Barta's bound for the XXZ model on an 18-site fragment of the honeycomb lattice

For 18 spins 1/2, H = Σ (SᵢˣSⱼˣ + SᵢʸSⱼʸ + 2 SᵢᶻSⱼᶻ) over 21 bonds: 1–2, 1–5, 2–6, 3–4, 3–7, 4–8, 5–9, 6–7, 6–10, 7–11, 8–12, 9–10, 10–13, 11–12, 11–14, 13–14, 13–15, 14–16, 15–17, 16–18, 17–18. Bound the lowest energy E with total Sᶻ = 0, and the step from E to the lowest energy with Sᶻ = 1.

Bounds are rounded outwards (lower ones down, upper ones up) unless marked “about”, and the stars' minima are rounded down. Errors and the step's range come from the printed bounds.

Rotating the sublattice {1,3,6,8,9,11,13,16,17} by π about z (Marshall) makes every exchange element −1/2, so E ≥ min Hψ/ψ for any ψ > 0 on the 48,620 configurations with 9 spins down. If a counts antiparallel bonds, ψ = 1 has Hψ/ψ = 10.5 − 1.5a. As a is at most 21 and averages 21×2×9×9/(18×17) = 189/17, −21 ≤ E ≤ −6.176.

Take ψ = tᵃ with t = 1.58. Exchanging an antiparallel bond's spins adds −½t^(the change in a) to the diagonal energy. The worst configuration at each a:
a | configurations | down spins of the worst | Hψ/ψ
21 | 2 | {1,3,6,8,9,11,13,16,17} | −10.5 − ½(9t⁻² + 6t⁻³ + 6t⁻⁴) ≥ −13.545
19 | 30 | {1,3,6,8,9,11,13,15,16} | −8.5 − ½(t² + 1 + 8t⁻² + 5t⁻³ + 4t⁻⁴) ≥ −12.806
18 | 36 | {1,3,6,8,9,11,13,14,17} | −7.5 − ½(t³ + 1 + 2t⁻¹ + 9t⁻² + 3t⁻³ + 2t⁻⁴) ≥ −12.949
17 | 360 | {1,3,6,8,9,10,11,16,17} | −6.5 − ½(t⁴ + 2 + 2t⁻¹ + 9t⁻² + 2t⁻³ + t⁻⁴) ≥ −13.386
16 | 660 | {2,3,5,8,10,11,13,14,17} | −5.5 − ½(t³ + t + 3 + 4t⁻¹ + 7t⁻²) ≥ −12.430
15 | 2120 | {1,3,6,8,9,13,14,15,16} | −4.5 − ½(t⁴ + 2t² + 2 + t⁻¹ + 6t⁻² + 2t⁻³ + t⁻⁴) ≥ −12.965
14 | 3900 | {1,3,7,8,9,11,13,14,17} | −3.5 − ½(t⁴ + t³ + t + 4 + 2t⁻¹ + 5t⁻²) ≥ −13.013
13 | 6036 | {1,3,6…10,16,17} | −2.5 − ½(2t⁴ + 2t + 4 + 5t⁻²) ≥ −13.314
12 | 7996 | {1,4,9…14,17} | −1.5 − ½(2t⁴ + t³ + t + 5 + 3t⁻²) ≥ −13.596
11 | 8184 | {2,4,5,6,7,11,12,15,17} | −0.5 − ½(2t⁴ + t³ + t² + t + 3 + 3t⁻²) ≥ −12.844
10 | 7524 | {1,3,5,7,8,11,13,14,15} | 0.5 − ½(2t⁴ + t³ + 3t² + t + 1 + 2t⁻²) ≥ −13.140
9 | 5864 | {1,2,4,5,11…15} | 1.5 − ½(2t⁴ + 2t³ + 2t² + 2 + t⁻²) ≥ −12.374
8 | 3420 | {1,3,4,5,7,11,13,14,15} | 2.5 − ½(2t⁴ + 2t³ + 4t²) ≥ −12.670
7 | 1680 | {1,2,4,6,8,10,12,13,15} | 3.5 − ½(2t⁴ + 2t³ + 3t²) ≥ −10.421
6 | 628 | {1,5,8…14} | 4.5 − ½(2t⁴ + 2t³ + 2t²) ≥ −8.173
5 | 138 | {1,3…10} | 5.5 − ½(2t⁴ + t² + t + 1) ≥ −3.271
4 | 36 | {1,2,4,5,6,8,9,10,12} | 6.5 − ½(2t⁴ + t³ + t²) ≥ −2.953
3 | 6 | {1…7,9,10} | 7.5 − ½(2t⁴ + t²) ≥ 0.019
So E ≥ −13.596. Raising t worsens the row a = 12, and lowering it a = 21. Numerically, those values of a hold 0.17% and 44% of the true state's weight.

For comparison, a star of d bonds with Sᶻ = m has its lowest level at −Δ/4 − ½√((d+1)²/4 + (Δ² − 1)m²) if |m| ≤ (d − 1)/2, where Δ = 2 is the zz coupling. Its polarized states, at Δd/4, lie higher. H is the sum of the stars of 2 and 3 bonds around {1,3,6,8,9,11,13,16,17}, with the minima −0.5 − ½√(1.5² + 3×0.5²) and −0.5 − ½√(2² + 3×1²), so E ≥ −6×1.367 − 3×1.823 = −13.671.

The eigenvector certifies −12.42373 ≤ E ≤ −12.42372. Barta's and Rayleigh's bounds, each optimized, with parameters counted after symmetry and errors relative to that upper end:
  tᵃ (1 parameter): −13.555 (9.1%) and −11.862 (4.5%)
  a factor per bond (5 parameters, 0.1 s): −13.196 (6.2%) and −11.895 (4.3%)
  + pairs at distance 2 (10 parameters, 0.3 s): −12.960 (4.3%) and −12.077 (2.8%)
  + all pairs (27 parameters, 0.7 s): −12.729 (2.5%) and −12.337 (0.70%)
Rayleigh's best t is about 2.210, and at its unrounded value Barta's bound is about −41.9.

With 8 spins down, such functions give [−11.775, −11.068]. So by them alone the step lies between −11.775 + 12.337 = 0.562 and −11.068 + 12.729 = 1.661. That sector's eigenvector certifies [−11.17137, −11.17136], and the two eigenvectors narrow the difference to [1.25235, 1.25237].